Ground-state phase diagram of the 4-state Potts model on the bcc lattice

The infinite bcc lattice consists of the integer points (x, y, z) with all three coordinates even or all odd, with metric R² = x² + y² + z². Each site has one of 4 colours s, and H = Σ J δ(sᵢ, sⱼ), counting each pair once, with couplings labelled by symmetry class.

class | R² | example | pairs per site
1 | 3 | (0,0,0) to (1,1,1) | 4
3 | 8 | (0,0,0) to (2,2,0) | 6

Bound the ground-state energy per site, E₀, for all real J₁ and J₃.

With spatial averages P = ⟨δ(sᵢ, sⱼ)⟩, the energy per site is E = 4J₁P₁ + 6J₃P₃. An inequality that holds in every state of a small cluster can be averaged over all the cluster's symmetry images. That makes it a linear constraint on these moments in any configuration, periodic or not. Below, a, b, c, … are the values on a cluster's sites, in order, and brackets give the classes of their pairs.

On the triangle a (0,0,0), b (2,2,0), c (1,1,1) [ac, bc in class 1; ab in 3], weights 1, 1, −1 give ⟨Σ N²⟩ = 3 − 4P₁ + 2P₃ ≥ 1, or L₁ = 1 − 2P₁ + P₃ ≥ 0. Here N is the total weight of the sites of one colour, and 4 integers with a given sum have the least Σ N² when as equal as possible.
On the centred tetrahedron a (0,0,0), b (2,2,0), c (1,1,1), d (2,0,2), e (0,2,2) [ac, bc, cd, ce in 1; ab, ad, ae, bd, be, de in 3], unit weights give ⟨Σ N²⟩ = 5 + 8P₁ + 12P₃ ≥ 4+1+1+1, or L₂ = −1 + 4P₁ + 6P₃ ≥ 0.
On the sites of L₂, weights 1, 1, −1, 1, 1 give ⟨Σ N²⟩ = 5 − 8P₁ + 12P₃ ≥ 1+1+1, or L₃ = 1 − 4P₁ + 6P₃ ≥ 0.
On the sites of L₂, weights 1, 1, −2, 1, 1 give ⟨Σ N²⟩ = 8 − 16P₁ + 12P₃ ≥ 1+1, or L₄ = 3 − 8P₁ + 6P₃ ≥ 0.

These, with the obvious P₁ ≥ 0 and 1 − P₃ ≥ 0, enclose a polygon with 6 vertices. As E is linear, its least value at a vertex bounds E₀ from below.

vertex | k with Lₖ = 0 | P₁ | P₃ | E
I | 1 | 1 | 1 | 4J₁ + 6J₃
II | – | 0 | 1 | 6J₃
III | 3, 4 | 1/2 | 1/6 | 2J₁ + J₃
IV | 1, 4 | 3/4 | 1/2 | 3J₁ + 3J₃
V | 2, 3 | 1/4 | 0 | J₁
VI | 2 | 0 | 1/6 | J₃

Periodic structures realize these:
I: colour 1 everywhere.
II: colour 1 where x ≡ 0 mod 2; otherwise colour 2 (2-site cell).
III: colour 1 where x − z ≡ 0 mod 3; colour 2 for 2; otherwise colour 3 (3-site cell).
IV: colour 1 where x − z ≡ 0, 2 mod 8; otherwise colour 2 (4-site cell).
V: colour 1 at (0,0,0); colour 2 at (0,2,0); colour 3 at (0,0,2); otherwise colour 4, with periods (1,1,1), (−1,3,−1), (−1,−1,3) (4-site cell).
VI: colour 1 where 3x − z ≡ 0 mod 8; colour 2 for 6; colour 3 for 2; otherwise colour 4 (4-site cell).

As all 6 are realized, the bound is always exact. A realized vertex is a ground state wherever no adjacent vertex (in brackets) is lower:
I: J₁ ≤ 0 (II), J₁ + 3J₃ ≤ 0 (IV).
II: J₁ ≥ 0 (I), J₃ ≤ 0 (VI).
III: J₁ + 2J₃ ≥ 0 (IV), J₁ + J₃ ≤ 0 (V).
IV: J₁ + 3J₃ ≥ 0 (I), J₁ + 2J₃ ≤ 0 (III).
V: J₁ + J₃ ≥ 0 (III), J₃ ≥ J₁ (VI).
VI: J₃ ≥ 0 (II), J₁ ≥ J₃ (V).

The last table starts from the box in which each moment has its own range, and admits the Lₖ by cluster size. It counts the region's vertices and those that a structure realizes. The searches whose results were kept took 0.5 s.

inequalities | vertices | realized | relative area
none | 4 | 2 | 1.45
up to 3 sites | 4 | 2 | 1.09
up to 5 sites | 6 | 6 | 1.00